30 strictly correlated electrons in a dome-shaped cloud with a dome-shaped core

In continuous three-dimensional space, 30 electrons have a density ρ that is the sum of a part ∝ (1 − r²/4)^(3/2) for r < 2, holding 4, and a part ∝ √(1 − r²/16) for r < 4, holding 26. Pairs at distance d repel with w = 1/d. V is the least mean repulsion of any plan, a joint distribution of the 30 positions with density ρ.

Bounds on V and on integrals are rounded outwards (lower ones down, upper ones up), and percentages come from the printed numbers unless stated otherwise. The tangent's constant term is rounded down.

For a closed-form bound, project each position stereographically to a unit vector X in four dimensions, with r = 2.2 on the equator. Then 1/d = cc′/|X − X′| for c² = 4.4/(4.84 + r²). By its tangent in |X − X′|² near 1.45², 1/|X − X′| is at least 0.7064 + 0.328 X·X′. The pair sums are squares of Σc and ΣcX less self-terms, and a mean square is at least the squared mean. With ∫ρc ≥ 19.22, ∫ρc² ≤ 12.83 and |∫ρcX| ≥ 0.35, this gives V ≥ ½[0.7064(19.22² − 12.83) + 0.328(0.35² − 12.83)] ≥ 123.

Upper bounds. The mean number N(r) within r is 1, 2, … at r = 0.774, 0.998, 1.17, 1.32, 1.45, 1.58, 1.71, 1.85, 1.99, 2.12, 2.24, 2.35, 2.46, 2.56, 2.65, 2.74, 2.83, 2.91, 2.99, 3.08, 3.15, 3.23, 3.31, 3.39, 3.47, 3.55, 3.64, 3.73, 3.83. Cut ρ into 3000 thin shells of equal weight, deal them into 100 equally likely configurations, optimize each one's angles and rotate it at random. Placing electrons at N(r) = t, 1 + t, 2 + t, … for 0 < t < 1 gives V ≤ 137.954, the zigzag t, 2 − t, 2 + t, 4 − t, 4 + t, … gives 137.927, and annealing the deal gives 137.877 (31 s).

Lower bounds. Suppose w ≥ g = u(r) + u(r′) + Σ_{l≤L} K_l(r, r′) P_l(cos θ) at all radii and mutual angles θ, where each kernel K_l is positive semidefinite. Summed over all pairs and self-pairs, its term is a sum of squared multipole moments, which average at least those of ρ (zero for l > 0). So V ≥ 29∫ρu + ½∬ρρK₀ − ½Σ∫ρK_l(r, r). A semidefinite program finds g in 22 radial splines, and interval arithmetic checks it everywhere, lowering it slightly where needed. Gaps to the best plan are relative to its repulsion:
L | unknowns | V ≥ | gap | time | g at r = r′ = 2.7
0 | 253 | 94.117 | 32% | 7 s | 0.185
1 | 506 | 124.865 | 9.4% | 10 s | 0.262 + 0.124 cos θ
2 | 759 | 132.136 | 4.2% | 7 s | 0.286 + 0.161 cos θ + 0.060 P₂
3 | 1012 | 135.876 | 1.5% | 10 s | 0.304 + 0.193 cos θ + 0.100 P₂ + 0.041 P₃
4 | 1265 | 137.090 | 0.57% | 10 s | 0.313 + 0.213 cos θ + 0.127 P₂ + 0.065 P₃ + 0.023 P₄
6 | 1771 | 137.747 | 0.094% | 25 s | 0.323 + 0.234 cos θ + 0.157 P₂ + 0.095 P₃ + 0.049 P₄ + 0.021 P₅ + 0.006 P₆
8 | 2277 | 137.758 | 0.086% | 36 s | 0.324 + 0.237 cos θ + 0.160 P₂ + 0.098 P₃ + 0.053 P₄ + 0.024 P₅ + 0.008 P₆ + 0.001 P₇
Terms of g under 0.0005 in size are left out.

So 137.758 ≤ V ≤ 137.877. What follows is uncertified. In the best plan, multipole fluctuations account for 4% of the unrounded gap (l = 2), 4% (l = 3), 4% (l = 4), 6% (l = 5), 4% (l = 6) and 3% (l = 7). The rest is any other l, w − g on the plan's pairs, and discretization.

The bound's derivative approximates the Kantorovich potential v = δV/δρ; a trap −v would balance the repulsion. The last three columns are averages over the best plan, for an electron at r and for the count within r:
r | N(r) | ρ | v − v(3.9) | r² × outward force | distance to nearest neighbour | count's variance
0.44 | 0.20 | 0.54 | 6.22 | 0.17 | 1.4 | 0.2
0.65 | 0.61 | 0.51 | 6.00 | 0.51 | 1.4 | 0.2
1.3 | 3.89 | 0.33 | 4.95 | 3.18 | 1.4 | 0.8
1.7 | 6.90 | 0.21 | 4.17 | 5.84 | 1.6 | 0.8
2.1 | 9.83 | 0.14 | 3.35 | 9.10 | 1.7 | 1.0
2.5 | 13.41 | 0.13 | 2.53 | 12.67 | 1.8 | 1.5
2.8 | 16.67 | 0.12 | 1.93 | 15.44 | 1.9 | 1.2
3.1 | 20.31 | 0.10 | 1.36 | 17.84 | 2.1 | 2.2
3.3 | 22.85 | 0.093 | 0.997 | 19.32 | 2.1 | 2.3
3.6 | 26.56 | 0.072 | 0.484 | 21.22 | 2.3 | 2.5
3.9 | 29.52 | 0.037 | 0 | 22.82 | 2.3 | 0.6

How closely the rounded series for g follow w at r = r′ = 2.7:
θ | w | L = 1 | L = 2 | L = 4 | L = 8
15° | 1.419 | 0.382 | 0.495 | 0.701 | 0.829
30° | 0.716 | 0.369 | 0.463 | 0.598 | 0.654
45° | 0.484 | 0.350 | 0.415 | 0.475 | 0.483
60° | 0.370 | 0.324 | 0.359 | 0.369 | 0.369
75° | 0.304 | 0.294 | 0.304 | 0.298 | 0.304
90° | 0.262 | 0.262 | 0.256 | 0.258 | 0.261
105° | 0.233 | 0.230 | 0.220 | 0.233 | 0.233
120° | 0.214 | 0.200 | 0.198 | 0.212 | 0.213
150° | 0.192 | 0.155 | 0.184 | 0.187 | 0.191
180° | 0.185 | 0.138 | 0.185 | 0.185 | 0.185

Each program's dual is a relaxed pair distribution. In any plan 30 + 2⟨Σ_{i<j} P_l(cos θ)⟩ is a mean square, but these distributions need to keep it nonnegative only for l ≤ L:
l | L = 1 | L = 2 | L = 4 | L = 8 | plan
1 | 0.05 | 0.1 | 0.2 | 0.1 | 0.1
2 | −399 | 0.5 | 0.4 | 0.7 | 0.5
3 | 73 | −415 | 0.5 | 0.6 | 0.8
4 | 345 | 305 | 8 | 5 | 7
5 | −23 | 23 | −219 | 15 | 11
6 | −222 | 300 | 213 | 5 | 8